Glauber dynamics of the Ising ferromagnet in a field on the rectangular lattice

Every site of the rectangular lattice (each site has 2 horizontal bonds and 2 vertical bonds) has a spin + or −. A configuration's weight has a factor 4 per horizontal bond with equal spins, 6/5 per vertical bond with equal spins and 2 per +. At rate 1 each site is redrawn given the rest. Bound the generator's least nonzero decay rate Δ, for all large periodic systems whose sides are multiples of 6 cells.

All bounds and ranges are rounded outwards (lower limits down, upper ones up). The percentage width comes from the printed bounds.

Dobrushin's bound. A one-site difference between two coupled copies heals at rate 1. It spreads to a neighbour no faster than its influence, the total variation by which it changes that neighbour's law. So Δ ≥ 1 − Σ influence. Throughout, outside neighbours are treated as independent, even if shared or adjacent, which only adds cases. A site's law, as one neighbour (the partner) changes, with one row for each value of its odds:
other neighbours | odds +:− without the partner | P(+) if the partner is +, − | influence (decimals rounded up)
horizontal bond:
horizontal +, vertical ++ | 288:25 | 1152/1177, 72/97 | 0.2365
horizontal +, vertical +− | 8:1 | 32/33, 2/3 | 10/33
horizontal +, vertical −− | 50:9 | 200/209, 25/43 | 3375/8987
horizontal −, vertical ++ | 18:25 | 72/97, 9/59 | 3375/5723
horizontal −, vertical +− | 1:2 | 2/3, 1/9 | 5/9
horizontal −, vertical −− | 25:72 | 25/43, 25/313 | 0.5016
vertical bond:
horizontal ++, vertical + | 192:5 | 1152/1177, 32/33 | 32/3531
horizontal ++, vertical − | 80:3 | 32/33, 200/209 | 8/627
horizontal +−, vertical + | 12:5 | 72/97, 2/3 | 22/291
horizontal +−, vertical − | 5:3 | 2/3, 25/43 | 11/129
horizontal −−, vertical + | 3:20 | 9/59, 1/9 | 22/531
horizontal −−, vertical − | 5:48 | 1/9, 25/313 | 88/2817
With the largest influences rounded up, 1 − (2·0.5898 + 2·11/129) is about −0.35, so it fails.

Pairs. Minus the generator is a sum H of projectors hₓ = 1 − (conditional average over site x), which commute unless adjacent, so H² ≥ H + Σ{h,h′} over bonds. Also {h,h′} ≥ −c(h + h′), with c the two sites' maximal correlation given the rest. The largest distinct values:
bond | their odds without each other | joint weights | c²
horizontal | 18:25, 18:25 | [[648,225], [225,1250]] | 759375²/(873·1475·873·1475) = 0.3478
vertical | 5:3, 5:3 | [[50,25], [25,18]] | 275²/(75·43·75·43) = 121/16641
So the largest c on each bond equals the largest influence, and this gains nothing on Dobrushin.

Clusters. A semidefinite program shares the products in H² among the bonds and the connected sets of k sites, so that each set's Σb{h,h′} + Σah is ≥ 0 for every boundary. Then Δ ≥ 1 − Σa, summed over the sets that contain a site.
k | shapes | boundary cases | Δ ≥ (each a constant) | Δ ≥ (each a depends on the neighbours) | unknowns in the latter | seconds
2 | 2 | 42 | fails (≈ −0.35) | fails (≈ −0.051) | 24 | 0.04
3 | 3 | 312 | fails (≈ −0.17) | 0.0359 | 113 | 0.9
4 | 9 | 2428 | fails (≈ −0.056) | 0.0760 | 359 | 49
Without the positive products of non-neighbours, k = 4 gives none.

Upper bound. Δ ≤ ⟨H²⟩/⟨H⟩ for any test function. Take Σεₓuₓ, with u = 1, −1 on +, − and ε of one sign. With dₓ = hₓuₓ, the ratio is 1 + 2Σ_bonds Re(ε*ε′)⟨dd′⟩/Σ_sites |ε|²⟨d²⟩. Each average lies between its extremes over all boundary conditions of a surrounding patch:
patch | ⟨d²⟩ | ⟨dd′⟩ horizontal | ⟨dd′⟩ vertical | Δ ≤
8 sites (0.03 s) | 0.124 to 0.511 | −0.23 to −0.034 | −0.0237 to −0.0016 | 0.861
10 sites (0.04 s) | 0.131 to 0.479 | −0.221 to −0.035 | −0.0228 to −0.0016 | 0.848
14 sites (0.07 s) | 0.138 to 0.418 | −0.207 to −0.035 | −0.0207 to −0.0018 | 0.824
20 sites (2 s) | 0.139 to 0.353 | −0.138 to −0.038 | −0.0144 to −0.002 | 0.774
Per cell, the last is 1 + (−2·0.038 − 2·0.002)/(0.353). So 0.0760 ≤ Δ ≤ 0.774, a width of 90% of the upper bound.